Casimir bounds for Ni₉ as a sawtooth chain of 4 triangles

All 9 sites are Ni²⁺ (s = 1). H = Σ J Sᵢ·Sⱼ over 12 bonds (model values, cm⁻¹):
J = 4 on 1–2, 2–3, 3–4, 4–5, 5–6, 6–7, 7–8, 8–9
J = −4 on 1–3, 3–5, 5–7, 7–9
Bound E₀, the lowest of its 19,683 energies, by splitting H into solvable pieces.

Bounds are rounded outwards (lower ones down, upper ones up). Gaps, the slack and its shares come from the printed numbers.

If H is a sum of pieces, E₀ is at least the sum of their lowest eigenvalues. S(A) sums the spins on the sites A, so S(A)² = Σ s(s+1) + 2Σ Sᵢ·Sⱼ. Two such spins of sizes a and b, coupled to c (written a ⊗ b → c), have S(A)·S(B) = [c(c+1) − a(a+1) − b(b+1)]/2. Images are under (1 9)(2 8)(3 7)(4 6).

Minimizing each bond, E₀ ≥ −8×4×1×(1 + 1) − 4×4×1×1 = −80. That would need S₂·S(1,3) = −2×2 = −4, below its minimum −3.

A star is a site with some of its neighbours. A linear program shares the couplings among stars:
  4 S₂·S(1,3) ≥ −4×1×(2 + 1) = −12; likewise S₈·S(7,9)
  4 S₄·S(3,5) ≥ −4×1×(2 + 1) = −12; likewise S₆·S(5,7)
  −4 S₁·S₃ ≥ −4×1×1 = −4; likewise S₇·S₉
  −4 S₃·S₅ ≥ −4×1×1 = −4; likewise S₅·S₇
So E₀ ≥ −2×12 − 2×12 − 2×4 − 2×4 = −64. Triangles such as S(1,2,3)² gain nothing.

Any state's mean energy bounds E₀ from above. A collinear state with 2, 4, 6, 8 down satisfies every bond and gives −12×4 = −48. In a coupled state Sᵢ acts as gᵢS(A) (projection theorem), with g = 1 at first. Joining A to B adds the energy K times the product S(A)·S(B), where K = Σ J gᵢgⱼ over the bonds between them:
  Align S(1,3) to 2: g = 1/2, inner bonds −4×1 = −4.
  Align S(7,9) to 2: g = 1/2, inner bonds −4×1 = −4.
  S(7,9) with S₈, 2 ⊗ 1 → 1: product (2 − 6 − 2)/2 = −3, K = 2×4×(1/2) = 4, energy −12; g scales by (6 − 3)/2 = 3/2 and −1/2.
  S₅ with S(7,8,9), 1 ⊗ 1 → 2: product (6 − 2 − 2)/2 = 1, K = −4×(3/4) = −3, energy −3; g scales by 1/2 and 1/2.
  S(1,3) with S₂, 2 ⊗ 1 → 1: product (2 − 6 − 2)/2 = −3, K = 2×4×(1/2) = 4, energy −12; g scales by (6 − 3)/2 = 3/2 and −1/2.
  S(5,7,8,9) with S₆, 2 ⊗ 1 → 1: product (2 − 6 − 2)/2 = −3, K = 4×(1/2) + 4×(3/8) = 3.5, energy −10.5; g scales by (6 − 3)/2 = 3/2 and −1/2.
  S(1,2,3) with S(5…9), 1 ⊗ 1 → 2: product (6 − 2 − 2)/2 = 1, K = −4×(3/4)×(3/4) = −2.25, energy −2.25; g scales by 1/2 and 1/2.
  S(1,2,3,5…9) with S₄, 2 ⊗ 1 → 1: product (2 − 6 − 2)/2 = −3, K = 2×4×(3/8) = 3, energy −9.
So E₀ ≤ −2×4 − 2×12 − 3 − 10.5 − 2.25 − 9 = −56.75, with S = 1.

method | certified E₀ | relative gap to −60.012
12 bonds | ≥ −80.000 | 33%
+ 39 stars | ≥ −64.000 | 6.6%
+ 4 triangles | ≥ −64.000 | 6.6%
+ mixtures of S(A)², S(B)², S(A)·S(B) (0.3 s) | ≥ −64.000 | 6.6%
SDP, ⟨O†O⟩ ≥ 0 for O linear in the spins (20 moments, <0.1 s) | ≥ −96.001 | 60%
SDP, O quadratic (366 moments, 0.2 s) | ≥ −60.437 | 0.71%
collinear | ≤ −48.000 | 20%
coupled | ≤ −56.750 | 5.4%
diagonalization (blocks ≤ 750, 0.5 s) | −60.013 to −60.012 | 0

Uncertified ⟨Sᵢ·Sⱼ⟩, averaged over images, in the ground state (coupled state in brackets): −1.599 (−1.500) on 1–2, 0.952 (1.000) on 1–3, −1.307 (−1.500) on 2–3, −1.390 (−1.125) on 3–4, 0.896 (0.656) on 3–5, −1.357 (−1.313) on 4–5. The last split's slack, −60.012 + 64 = 3.988, divides among its pieces by how far their means in that state (from unrounded correlations) exceed their minima:
piece | mean | minimum | share with images
4 S₄·S(3,5) | −10.99 | −12 | 51%
−4 S₃·S₅ | −3.58 | −4 | 21%
4 S₂·S(1,3) | −11.626 | −12 | 19%
−4 S₁·S₃ | −3.81 | −4 | 10%
Rounding makes the shares total 101%.

Diagonalization finds S = 1 for the ground state. It puts other total spins, led by 0, above −57.051, so at least 2.961 cm⁻¹ higher.